Is there a gap in a qutrit chain with the moves 01 ↔ 10 and 02 ↔ 20?

Each site of an infinite chain has the states |0⟩, |1⟩, |2⟩, and H = Σhᵢ, where hᵢ acts on 2 consecutive sites as P₁ + 2P₂ + (1/2)P₃, with orthogonal projectors on
P₁: |01⟩ − 3|10⟩
P₂: 2|02⟩ − |20⟩
P₃: |12⟩
Bound Δ, the infimum of the positive spectrum over all finite defects and domain walls between zero-energy states.

All bounds are rounded outwards (lower ones down, upper ones up). The percentage width comes from the printed bounds, as does the percentage after “at least”, which is rounded down.

The moves conserve the counts N(1) and N(2). Up to period 3, the repeating patterns on which no term acts are 0, 1 and 2.

Upper bounds. H maps a finite defect in such patterns only to other shapes and positions of it, and any positive level among these is at least Δ (z is the Bloch phase per step, tried at ±1). A search of hundreds of defects for low levels gave these examples:
- …111 222… cannot move. On it H = 1/2.
- …000 1 000… only hops, in steps of 1. On it 10H = 10 − 3z − 3z⁻¹. At z = 1 this is 2/5.
- …000 12 000… reaches more than 1000 shapes. Keeping 3, 10, 40, 200, 1000 of them, always adding the narrowest neighbour (widths up to 4, 11, 41, 201, 1001), and minimizing ⟨H²⟩/⟨H⟩, which ignores zero modes, gives Δ ≤ 0.515, 0.39503, 0.39501, 0.39501, 0.39501, the last at z = 1.

On 3 sites, h₁+h₂ splits the strings on which it acts into connected classes:
001 010 100 (and 1 more with this spectrum): [[1,−3,0], [−3,10,−3], [0,−3,9]]/10, eigenvalues 0, 7/10, 13/10
002 020 200 (and 1 more with this spectrum): [[8,−4,0], [−4,10,−4], [0,−4,2]]/5, eigenvalues 0, 6/5, 14/5
012 102 120: [[6,−3,0], [−3,25,−8], [0,−8,9]]/10, characteristic polynomial 200x³ − 800x² + 712x − 177, eigenvalues 0.453, 0.681, 2.87
021 201 210: [[16,−8,0], [−8,5,−3], [0,−3,9]]/10, characteristic polynomial x(25x² − 75x + 49), eigenvalues 0, (15 − √29)/10, (15 + √29)/10
112 (and 3 more with this spectrum): 1/2

A short certificate, checked exactly, is M = {h₁,h₂} + ΣᵢΣ_P aᵢ(P) g(P) Pᵢ ≥ 0, where h = Σg(P) P:
projector | g | a₁, a₂ | g − Σa
P₁ | 1 | 0.35, 0.27 | 0.38
P₂ | 2 | 0.7, 0.92 | 0.38
P₃ | 1/2 | 0.05, 0.07 | 0.38
The anticommutators have total weight 1 at distance 1, as in H², and farther terms commute and have products ≥ 0. So the translates of M add up to at most H² − 0.38H, and Δ ≥ 0.38. On each class of connected states on which a term acts, M is
001 010 100 (and 1 more with this spectrum): [[27,−111,90], [−111,458,−375], [90,−375,315]]/1000, eigenvalues 0, 0.00515, 0.795
002 020 200 (and 1 more with this spectrum): [[184,−252,80], [−252,346,−110], [80,−110,35]]/125, characteristic polynomial x(3125x² − 14125x + 42), eigenvalues 0, 0.00298, 4.52
012 102 120: [[170,−735,240], [−735,4667,−1856], [240,−1856,793]]/1000, eigenvalues 0.00197, 0.104, 5.52
021 201 210: [[1120,−640,240], [−640,387,−201], [240,−201,243]]/1000, characteristic polynomial x(25000x² − 43750x + 7301), eigenvalues 0, 0.187, 1.56
112 (and 1 more with this spectrum): 7/200
121 (and 1 more with this spectrum): 1/40

Lower bounds. Let εₘ be the least nonzero level of m consecutive terms with open ends. Terms more than 1 apart commute, so their products are ≥ 0, and ‖h‖ ≤ 2. Squaring the block and adding its translates, as Knabe did, then gives Δ ≥ (mεₘ − 2)/(m − 1). Gosset and Mozgunov's weights j(m + 1 − j) on the terms give (ε₇ − 1/6) at m = 7. More flexibly, a semidefinite program makes Σᵢⱼhᵢhⱼ/(m − |i − j|) − γΣhᵢ/m + Y⊗1 − 1⊗Y ≥ 0 on the block, where Y acts on the excited states of m − 1 terms, within each class of strings that they connect. Over all translates Y cancels and only distant products are missing, so H² ≥ γH and Δ ≥ γ.
m | largest matrix | εₘ ≥ | in the class of | Knabe | Gosset–Mozgunov | unknowns in Y | γ | seconds
2 | 3 | 0.4533 | 012 | none | none | 3 | 0.3897 | 0.03
3 | 6 | 0.4323 | 0012 | none | none | 25 | 0.3931 | 0.07
4 | 10 | 0.4210 | 00012 | none | 1/40 | 153 | 0.39441 | 0.2
5 | 20 | 0.4143 | 000012 | 0.0178 | 0.140 | 851 | 0.39482 | 0.9
6 | 35 | 0.4099 | 0000012 | 0.0918 | 0.202 | – | not run | 0.2
7 | 70 | 0.4069 | 00000012 | 0.141 | 0.240 | – | not run | 0.5

What mattered at m = 5. Each version of that inequality is limited by a worst block state (uncertified), whose products at distance 0, 1, … add up to about the best γ, in units of its energy. With Y = 0 it has 8, 25, 34, 25, 8% of its energy on successive terms (averaged over degenerate states), whereas Y forces equal shares.
version | % of its energy in the leading parts of h | products by distance | γ
Y = 0 | P₂: 100 | 2.000, −1.732, ≈0, ≈0, ≈0 | 0.267
no products beyond distance 1 | P₃: 78, P₁: 16, P₂: 6 | 0.669, −0.278 | 0.3906
full | P₃: 88, P₁: 11, P₂: 1 | 0.574, −0.180, 0.001, 0.0002, 0.0001 | 0.39482

So 0.39482 ≤ Δ ≤ 0.39501, a width of 0.048% of the upper bound. The level ε₇ exceeds Δ by at least 3.0%.